A local average in the repulsive lattice gas on a two-dimensional net with coordination 4 and 5

The infinite net has sites A, B, C and D in each cell (x,y). The bonds are A–A(1,0), A–B, A–B(1,0), A–D(0,−1), B–C, B–C(−1,0), C–D, C–D(−1,0), D–D(1,0) and their translates, where a bare letter means cell 0. Each site holds n = 0 or 1 particles. The Boltzmann weight has a factor (1/2)^(nᵢnⱼ) for each bond. Bound ⟨nᵢ⟩ on site A, averaged over the lattice's symmetries, in any periodic Gibbs state.

Bounds are rounded outwards (lower ones down, upper ones up), and the gaps between them come from the printed numbers.

Averaging over lattice symmetries keeps a state Gibbs. In a Gibbs state any finite set of free sites has Boltzmann probabilities given its boundary (the Dobrushin–Lanford–Ruelle equations), but the boundary's distribution is unknown. So any quantity's average lies between its least and greatest conditional mean, and terms that average to zero by symmetry may be added to it first. The tables give these conditional means, with one boundary state for each distinct row of means, and in each ⟨X⟩ is the wanted average.

Let site 0 = A be free, with the boundary 1 = A(1,0), 2 = A(−1,0), 3 = B, 4 = B(1,0), 5 = D(0,−1). Take X = n₀ and Y = (n₁ + n₂ + n₅)/3. By symmetry ⟨X⟩ = ⟨Y⟩.
boundary | odds 0:1 | X | Y | X − (3/14)(X − Y) | X − (5/18)(X − Y)
00000 | 1:1 | 1/2 | 0 | 0.393 | 13/36
00001 | 2:1 | 1/3 | 1/3 | 0.333 | 0.333
00010 | 2:1 | 1/3 | 0 | 0.262 | 0.241
00011 | 4:1 | 1/5 | 1/3 | 0.229 | 0.237
00110 | 4:1 | 1/5 | 0 | 11/70 | 0.144
00111 | 8:1 | 1/9 | 1/3 | 0.159 | 0.173
01001 | 4:1 | 1/5 | 2/3 | 0.300 | 0.330
01011 | 8:1 | 1/9 | 2/3 | 0.230 | 0.265
01111 | 16:1 | 1/17 | 2/3 | 0.189 | 0.228
11001 | 8:1 | 1/9 | 1 | 0.302 | 0.358
11011 | 16:1 | 1/17 | 1 | 0.261 | 0.320
11111 | 32:1 | 1/33 | 1 | 0.238 | 0.300
X − (3/14)(X − Y) is least at 00110, so ⟨X⟩ ≥ 11/70. X − (5/18)(X − Y) is greatest at 00000, so ⟨X⟩ ≤ 13/36.

Let sites 0 = A and 1 = B be free, with the boundary 2 = A(1,0), 3 = A(−1,0), 4 = B(1,0), 5 = D(0,−1), 6 = C, 7 = C(−1,0). Take X = n₀, Y = (n₂ + n₃ + n₅)/3, V = n₀n₁ and W = n₀n₄. By symmetry ⟨X⟩ = ⟨Y⟩ and ⟨V⟩ = ⟨W⟩.
boundary | odds 00:01:10:11 | X | Y | V | W | X − (3/11)(X − Y) − (3/7)(V − W) | X − (9/35)(X − Y) − (10/27)(V − W)
000000 | 2:2:2:1 | 3/7 | 0 | 1/7 | 0 | 0.2505 | 0.265
000001 | 4:2:4:1 | 5/11 | 0 | 1/11 | 0 | 0.292 | 0.304
000011 | 8:2:8:1 | 9/19 | 0 | 1/19 | 0 | 0.322 | 0.332
000100 | 4:4:2:1 | 3/11 | 1/3 | 1/11 | 0 | 212/847 | 0.255
000101 | 8:4:4:1 | 5/17 | 1/3 | 1/17 | 0 | 0.280 | 0.282
000111 | 16:4:8:1 | 9/29 | 1/3 | 1/29 | 0 | 0.302 | 0.303
001000 | 4:4:2:1 | 3/11 | 0 | 1/11 | 3/11 | 0.276 | 0.270
001001 | 8:4:4:1 | 5/17 | 0 | 1/17 | 5/17 | 0.315 | 0.306
001011 | 16:4:8:1 | 9/29 | 0 | 1/29 | 9/29 | 0.344 | 0.333
001100 | 8:8:2:1 | 3/19 | 1/3 | 1/19 | 3/19 | 0.251 | 0.242
001101 | 16:8:4:1 | 5/29 | 1/3 | 1/29 | 5/29 | 0.275 | 0.265
001111 | 32:8:8:1 | 9/49 | 1/3 | 1/49 | 9/49 | 0.294 | 0.283
010011 | 32:4:16:1 | 17/53 | 1/3 | 1/53 | 0 | 0.316 | 0.317
010100 | 16:8:4:1 | 5/29 | 2/3 | 1/29 | 0 | 0.292 | 0.287
010101 | 32:8:8:1 | 9/49 | 2/3 | 1/49 | 0 | 0.307 | 0.300
010111 | 64:8:16:1 | 17/89 | 2/3 | 1/89 | 0 | 0.316 | 0.309
011011 | 64:8:16:1 | 17/89 | 1/3 | 1/89 | 17/89 | 0.307 | 0.294
011100 | 32:16:4:1 | 5/53 | 2/3 | 1/53 | 5/53 | 0.283 | 0.269
011101 | 64:16:8:1 | 9/89 | 2/3 | 1/89 | 9/89 | 0.294 | 0.280
011111 | 128:16:16:1 | 17/161 | 2/3 | 1/161 | 17/161 | 0.301 | 0.287
100100 | 8:8:2:1 | 3/19 | 2/3 | 1/19 | 0 | 0.274 | 0.269
101100 | 16:16:2:1 | 3/35 | 2/3 | 1/35 | 3/35 | 0.269 | 0.256
110100 | 32:16:4:1 | 5/53 | 1 | 1/53 | 0 | 0.333 | 0.320
110101 | 64:16:8:1 | 9/89 | 1 | 1/89 | 0 | 0.341 | 0.328
110111 | 128:16:16:1 | 17/161 | 1 | 1/161 | 0 | 0.347 | 0.3333
111100 | 64:32:4:1 | 5/101 | 1 | 1/101 | 5/101 | 0.326 | 0.309
111101 | 128:32:8:1 | 9/169 | 1 | 1/169 | 9/169 | 0.332 | 0.314
111111 | 256:32:16:1 | 17/305 | 1 | 1/305 | 17/305 | 0.336 | 0.318
X − (3/11)(X − Y) − (3/7)(V − W) is least at 000100, so ⟨X⟩ ≥ 212/847. X − (9/35)(X − Y) − (10/27)(V − W) is greatest at 110111, so ⟨X⟩ ≤ 0.3333.

Using every such identity gives a linear program for the boundary states' probabilities. Each row below adds one set of free sites, which replaces any that it contains. Gaps are relative to |⟨nᵢ⟩|, which is 0.283 at the last row's midpoint.
region added | unknowns | ⟨nᵢ⟩ ≥ | ⟨nᵢ⟩ ≤ | gap | time
each single site | 30 | 0.271 | 0.300 | 10% | 0.01 s
A, B | 64 | 0.275 | 0.300 | 8.8% | 0.01 s
C(−1,0), B | 100 | 0.276 | 0.300 | 8.5% | 0.03 s
A, A(1,0) | 172 | 0.2793 | 0.2860 | 2.4% | 0.05 s
A, B, B(1,0) | 148 | 0.2794 | 0.2859 | 2.3% | 0.04 s
A, B, C | 240 | 0.2806 | 0.2854 | 1.7% | 0.09 s
A, B, C, B(1,0) | 144 | 0.2807 | 0.2852 | 1.6% | 0.03 s
A, B, A(1,0), B(1,0), B(2,0) | 208 | 0.2811 | 0.2844 | 1.2% | 0.07 s
C(−1,0), D(−1,0), A, B, C, B(1,0) | 272 | 0.2811 | 0.2843 | 1.1% | 0.2 s
A, B, C, D, A(1,0), B(1,0), C(1,0) | 648 | 0.2812 | 0.2842 | 1.1% | 3 s

In row 8, the range is [0.1280, 0.3894] from one region and its own symmetries alone, [0.2772, 0.2924] with identities between single sites and [0.2811, 0.2846] with those between pairs. With the weight (1/2)^(nᵢnⱼ) changed to w^(nᵢnⱼ), row 8 gives [0.2043, 0.2169] at w = 1/5, [0.2362, 0.2435] at w = 1/3, [0.3363, 0.3374] at w = 2/3 and [0.3916, 0.3919] at w = 4/5.